Ten protons and ten neutrons in the 0h11/2 shell with a schematic force: bounds on the lowest I = 8, T = 0 level

Ten protons and ten neutrons occupy one j = 11/2 orbit, a finite basis of 24 states. In MeV,
H = −n₀ + 3 n₁ + n₃ − n₄ + n₅ + 2 n₆ + 2 n₇ − 2 n₈ + n₉ + 2 n₁₀ + 3 n₁₁,
where n_J counts the pairs of angular momentum J = 0, …, 11 (isospin 1 for even J, 0 for odd). Bound E, the lowest of the ten levels with total spin I = 8 and isospin T = 0.

Bounds are rounded outwards (lower ones down, upper ones up). Gaps and percentages come from the printed numbers.

⟨H⟩ depends only on the mean n_J ≥ 0, so minimizing it under any conditions that every state obeys bounds E from below. There are 20·19/2 = 190 pairs, so E ≥ 190·(−2) = −380. Written as a sum over pairs, T² fixes Y = n₀ + n₂ + n₄ + n₆ + n₈ + n₁₀ at T(T + 1)/2 + 3·20·18/8 = 135. Likewise I² fixes X = 2 n₁ + 6 n₂ + 12 n₃ + 20 n₄ + 30 n₅ + 42 n₆ + 56 n₇ + 72 n₈ + 90 n₉ + 110 n₁₀ + 132 n₁₁ at I(I + 1) + 20·18·j(j + 1) = 72 + 12870 = 12942. These sum rules give −215.00, at n₅ = 144/5, n₈ = 135 and n₉ = 131/5.

The square of the rank-k multipole operator (k = 2, …, 11) can't be negative. Recoupled into pairs, it is G_k = 20 + 2 Σ R_k(J) n_J ≥ 0, with R_k(J) = −12(−1)^J{11/2 11/2 J; 11/2 11/2 k} (a 6j symbol). The isovector one (k ≥ 1) is G′_k = 60 + 2 (Σ_(J even) − 3 Σ_(J odd)) R_k(J) n_J ≥ 0. The four holes form pairs too. In a channel of w = 2J + 1 (singlet) or 3(2J + 1) (triplet) states, reordering the operators counts h_J = n_J + w(1 − 2·20/24) ≥ 0 of them, so n₀ ≥ 2, n₁ ≥ 2, n₂ ≥ 10, n₃ ≥ 14/3, n₄ ≥ 18, n₅ ≥ 22/3, n₆ ≥ 26, n₇ ≥ 10, n₈ ≥ 34, n₉ ≥ 38/3, n₁₀ ≥ 42 and n₁₁ ≥ 46/3. The SO(5) quasi-spin Casimir gives n₀ = [(20 − v)(10 − v)/4 + t(t + 1)]/12 at seniority v and reduced isospin t. State counting allows (v, t) = (2, 1) and (4, 0), with n₀ = 19/6 and 2, so n₀ ≤ 19/6.

Of these 34 inequalities the minimum violates 18. Each step imposes the violated one that raises the bound most. Only the closest runners-up are named, and bounds come from the unrounded minima.
1. Imposing n₁₀ ≥ 42 gives E ≥ −47.00, at n₃ = 4/3, n₅ = 161/3, n₈ = 93 and n₁₀ = 42. In its place, G₇ (which was −92) would give −105.71, n₆ ≥ 26 would give −111.00 and G₂ (which was −139) would give −132.52.
2. Imposing n₆ ≥ 26 gives E ≥ 57.00, at n₅ = 212/5, n₆ = 26, n₈ = 67, n₉ = 63/5 and n₁₀ = 42. In its place, n₁₁ ≥ 46/3 would give −4.20, G₇ (which was −89) would give −10.76 and G₂ (which was −79) would give −16.86.
3. G₂ = 20 + (10010 n₀ + 9170 n₁ + 7562 n₂ + 5330 n₃ + 2690 n₄ − 70 n₅ − 2590 n₆ − 4438 n₇ − 5110 n₈ − 4030 n₉ − 550 n₁₀ + 6050 n₁₁)/5005 is −77.2 there. Imposing G₂ ≥ 0 gives E ≥ 90.21, at n₀ ≈ 1.87, n₃ ≈ 39.33, n₆ = 26, n₈ ≈ 65.13, n₁₀ = 42 and n₁₁ ≈ 15.67. In its place, n₁₁ ≥ 46/3 would give 88.97.
4. G₉ = 20 − (646646 n₀ − 167314 n₁ − 260338 n₂ + 253878 n₃ + 35853 n₄ − 249375 n₅ + 250705 n₆ − 144179 n₇ + 53767 n₈ − 12973 n₉ + 1859 n₁₀ − 121 n₁₁)/323323 is −45.8 there. Imposing G₉ ≥ 0 gives E ≥ 112.91, at n₂ ≈ 10.57, n₃ ≈ 17.82, n₅ ≈ 19.79, n₆ = 26, n₈ ≈ 56.43, n₁₀ = 42 and n₁₁ ≈ 17.39. In its place, G′₅ (which was −71) would give 108.27.
5. Imposing n₇ ≥ 10 gives E ≥ 129.36, at n₂ ≈ 14.05, n₃ ≈ 18.03, n₅ ≈ 9.84, n₆ = 26, n₇ = 10, n₈ ≈ 52.95, n₁₀ = 42 and n₁₁ ≈ 17.13. In its place, n₉ ≥ 38/3 would give 117.37.
6. Imposing n₉ ≥ 38/3 gives E ≥ 133.82, at n₂ ≈ 19.97, n₃ ≈ 17.60, n₅ ≈ 1.29, n₆ = 26, n₇ = 10, n₈ ≈ 47.03, n₉ = 38/3, n₁₀ = 42 and n₁₁ ≈ 13.44. In its place, n₄ ≥ 18 would give 132.57.
7. Imposing n₄ ≥ 18 gives E ≥ 137.02, at n₂ ≈ 10.57, n₃ ≈ 11.39, n₄ = 18, n₅ ≈ 5.50, n₆ = 26, n₇ = 10, n₈ ≈ 38.43, n₉ = 38/3, n₁₀ = 42 and n₁₁ ≈ 15.44. In its place, G′₅ (which was −31) would give 136.33.
8. Imposing n₁ ≥ 2 gives E ≥ 138.57, at n₁ = 2, n₂ ≈ 9.58, n₃ ≈ 10.56, n₄ = 18, n₅ ≈ 4.57, n₆ = 26, n₇ = 10, n₈ ≈ 39.42, n₉ = 38/3, n₁₀ = 42 and n₁₁ ≈ 15.20. In its place, G′₅ (which was −5.7) would give 137.08.
9. Imposing n₂ ≥ 10 gives E ≥ 138.88, at n₁ = 2, n₂ = 10, n₃ ≈ 10.53, n₄ = 18, n₅ ≈ 3.97, n₆ = 26, n₇ = 10, n₈ = 39, n₉ ≈ 13.56, n₁₀ = 42 and n₁₁ ≈ 14.94. In its place, G′₂ (which was −17) would give 138.60.
10. Imposing n₅ ≥ 22/3 gives E ≥ 140.41, at n₀ ≈ 0.629, n₁ = 2, n₂ = 10, n₃ ≈ 7.61, n₄ = 18, n₅ = 22/3, n₆ = 26, n₇ = 10, n₈ ≈ 38.37, n₉ = 38/3, n₁₀ = 42 and n₁₁ ≈ 15.39. In its place, n₀ ≥ 2 would give 139.75.
11. Imposing n₀ ≥ 2 gives E ≥ 140.61, at n₀ = 2, n₁ = 2, n₂ = 10, n₃ ≈ 6.02, n₄ = 18, n₅ = 22/3, n₆ = 26, n₇ = 10, n₈ = 37, n₉ ≈ 14.84, n₁₀ = 42 and n₁₁ ≈ 14.81. In its place, G₆ (which was −3.8) would give 140.53.
12. Imposing n₁₁ ≥ 46/3 gives E ≥ 141.66, at n₀ = 2, n₁ = 2, n₂ = 10, n₃ = 82/13, n₄ = 18, n₅ = 22/3, n₆ = 26, n₇ = 10, n₈ = 37, n₉ = 547/39, n₁₀ = 42 and n₁₁ = 46/3.
Now all 34 hold, and G₂, G₉ and n₉ ≥ 38/3 are no longer tight. The linear program's multipliers give a certificate, in which no term after the first is negative in this sector. Using Σ n_J = 190,
H = 425/3 + 4 h₁₀ + 4 h₆ + h₇ + h₄ + 2 h₁ + 2 h₂ + h₀ + 2 h₁₁ − 3 (Y − 135) ≥ 425/3.
Leaving out one group at a time, the linear program falls to 115.24 without the hole pairs, and can spare seniority, the G′_k, the even-rank G_k or the odd-rank G_k.

Trial states in this sector bound E from above. One of greatest G₂, with n_J ≈ 2.08, 2.10, 10.70, 5.05, 19.37, 7.73, 26.74, 10.11, 34.11, 12.70, 42.00, 17.31, gives E ≤ 151.76. The best I = 8, T = 0 vector in 134 determinants (0.4 s), with n_J ≈ 2.01, 2.01, 10.07, 4.95, 19.28, 7.96, 26.09, 10.29, 35.51, 14.09, 42.04, 15.70, gives E ≤ 144.67. The best vector's excess of 3.01 MeV over 141.66 comes from the certificate's terms (multiplier times value in the unrounded state), led by 1·1.28 for h₄ (43%), 2·0.369 for h₁₁ (25%), 4·0.0880 for h₆ (12%), 1·0.294 for h₇ (10%) and 4·0.0395 for h₁₀ (5%).

For O of the form a†a†a† (T1) or a†a†a (T2), the three-body terms of O†O + OO† ≥ 0 cancel, which leaves 61 matrix conditions on the n_J, of size ≤ 12. Another minimum of the linear program violates eight, above all T2 at rank 7/2 and isospin 1/2. With all 61, a minimum (uncertified) has n_J ≈ 2.00, 2.00, 10.00, 5.52, 18.00, 8.35, 26.00, 10.00, 37.00, 13.79, 42.00, 15.33.
conditions | E ≥ | gap | time
sum rules | −215.00 | 5400% | <1 ms
linear program | 141.66 | 45% | 10 ms
+ T1 | 141.66 | 45% | 40 ms
+ T2 | 141.66 | 45% | 0.1 s
Gaps to the upper bound are shares of the 6.66 MeV of binding below 151.33, the mean energy of all T = 0 states. So 141.66 ≤ E ≤ 144.67 MeV.

Nearby spins have these numbers of levels, two lower bounds and upper bound.
I | levels | linear program | + T1, T2 | E ≤
4 | 9 | 141.66 | 141.66 | 144.36
5 | 5 | 141.66 | 141.66 | 147.47
6 | 10 | 141.66 | 141.66 | 143.78
7 | 6 | 141.66 | 141.66 | 145.79
8 | 10 | 141.66 | 141.66 | 144.67
9 | 6 | 141.66 | 141.66 | 146.32
10 | 9 | 141.66 | 141.79 | 145.30
11 | 5 | 141.66 | 142.07 | 145.84
The lowest T = 0 level lies at or below 143.78. Run on all 19 possible spins, listed or not, the linear program leaves I ≤ 15 for it, the least bound among the rest being 145.09 at I = 16. Adding T1 and T2 excludes no more.